Sturm sequences for a spin 5/2 with anisotropy in a tilted field

A spin 5/2 has H = D(Sᶻ)² + bSᶻ − 2hSˣ. Enclose the two lowest levels E₀ and E₁ for
  (a) D = −2, b = −1, h = 3
  (b) D = 2, b = 4, h = 1
  (c) D = −2, b = −6, h = 1
  (d) D = 1, b = 2, h = 2

Bounds are rounded outwards (lower ones down, upper ones up), and square roots are rounded up. Percentages come from the rounded numbers as printed, and are rounded up.

(a) In the states with Sᶻ = k − 5/2, for k = 0 to 5, H is tridiagonal, and the squared element from k to k + 1 is cₖ = h²(k + 1)(5 − k). The diagonal is d = (−10, −3, 0, −1, −6, −15), and c = (45, 72, 81, 72, 45). With √c ≤ (6.8, 8.5, 9, 8.5, 6.8), Gershgorin gives E₀ ≥ −21.8. Gaussian elimination writes H − E as a sum of squares, weighted by the pivots q₀ = d₀ − E and qₖ₊₁ = dₖ₊₁ − E − cₖ/qₖ. By Sylvester's law of inertia, as many are negative as there are levels below E. They are exact fractions, shown rounded:
E | pivots (rounded) | levels below E
−20.2 | 10.20, 12.79, 14.57, 13.64, 8.92, 0.16 | 0
−20.1 | 10.10, 12.64, 14.41, 13.48, 8.76, −0.04 | 1
−16.3 | 6.30, 6.16, 4.61, −2.28, 41.81, 0.22 | 1
−16.2 | 6.20, 5.94, 4.08, −4.64, 25.72, −0.55 | 2
So −20.2 < E₀ < −20.1 and −16.3 < E₁ < −16.2. E₁ − E₀ is 3.9 to within 2.6%.

(b) The diagonal is d = (2.5, −1.5, −1.5, 2.5, 10.5, 22.5), and c = (5, 8, 9, 8, 5). With √c ≤ (2.3, 2.9, 3, 2.9, 2.3), Gershgorin gives E₀ ≥ −7.4.
E | pivots (rounded) | levels below E
−5.3 | 7.80, 3.16, 1.27, 0.70, 4.36, 26.65 | 0
−5.2 | 7.70, 3.05, 1.08, −0.65, 27.97, 27.52 | 1
−1 | 3.50, −1.93, 3.65, 1.03, 3.76, 22.17 | 1
−0.9 | 3.40, −2.07, 3.26, 0.64, −1.05, 28.14 | 2
So −5.3 < E₀ < −5.2 and −1 < E₁ < −0.9. E₁ − E₀ is 4.3 to within 2.4%.

(c) The diagonal is d = (2.5, 4.5, 2.5, −3.5, −13.5, −27.5), and c = (5, 8, 9, 8, 5). With √c ≤ (2.3, 2.9, 3, 2.9, 2.3), Gershgorin gives E₀ ≥ −29.8.
E | pivots (rounded) | levels below E
−27.9 | 30.40, 32.24, 30.15, 24.10, 14.07, 0.04 | 0
−27.8 | 30.30, 32.13, 30.05, 24.00, 13.97, −0.06 | 1
−14 | 16.50, 18.20, 16.06, 9.94, −0.30, 2.90 | 1
−13.9 | 16.40, 18.10, 15.96, 9.84, −0.41, −1.50 | 2
So −27.9 < E₀ < −27.8 and −14 < E₁ < −13.9. E₁ − E₀ is 13.9 to within 0.8%.

(d) The diagonal is d = (1.25, −0.75, −0.75, 1.25, 5.25, 11.25), and c = (20, 32, 36, 32, 20). With √c ≤ (4.5, 5.7, 6, 5.7, 4.5), Gershgorin gives E₀ ≥ −12.45.
E | pivots (rounded) | levels below E
−9.6 | 10.85, 7.01, 4.28, 2.44, 1.76, 9.48 | 0
−9.5 | 10.75, 6.89, 4.11, 1.98, −1.41, 34.98 | 1
−3.9 | 5.15, −0.73, 46.78, 4.38, 1.84, 4.31 | 1
−3.8 | 5.05, −0.91, 38.20, 4.11, 1.26, −0.83 | 2
So −9.6 < E₀ < −9.5 and −3.9 < E₁ < −3.8. E₁ − E₀ is 5.7 to within 1.8%.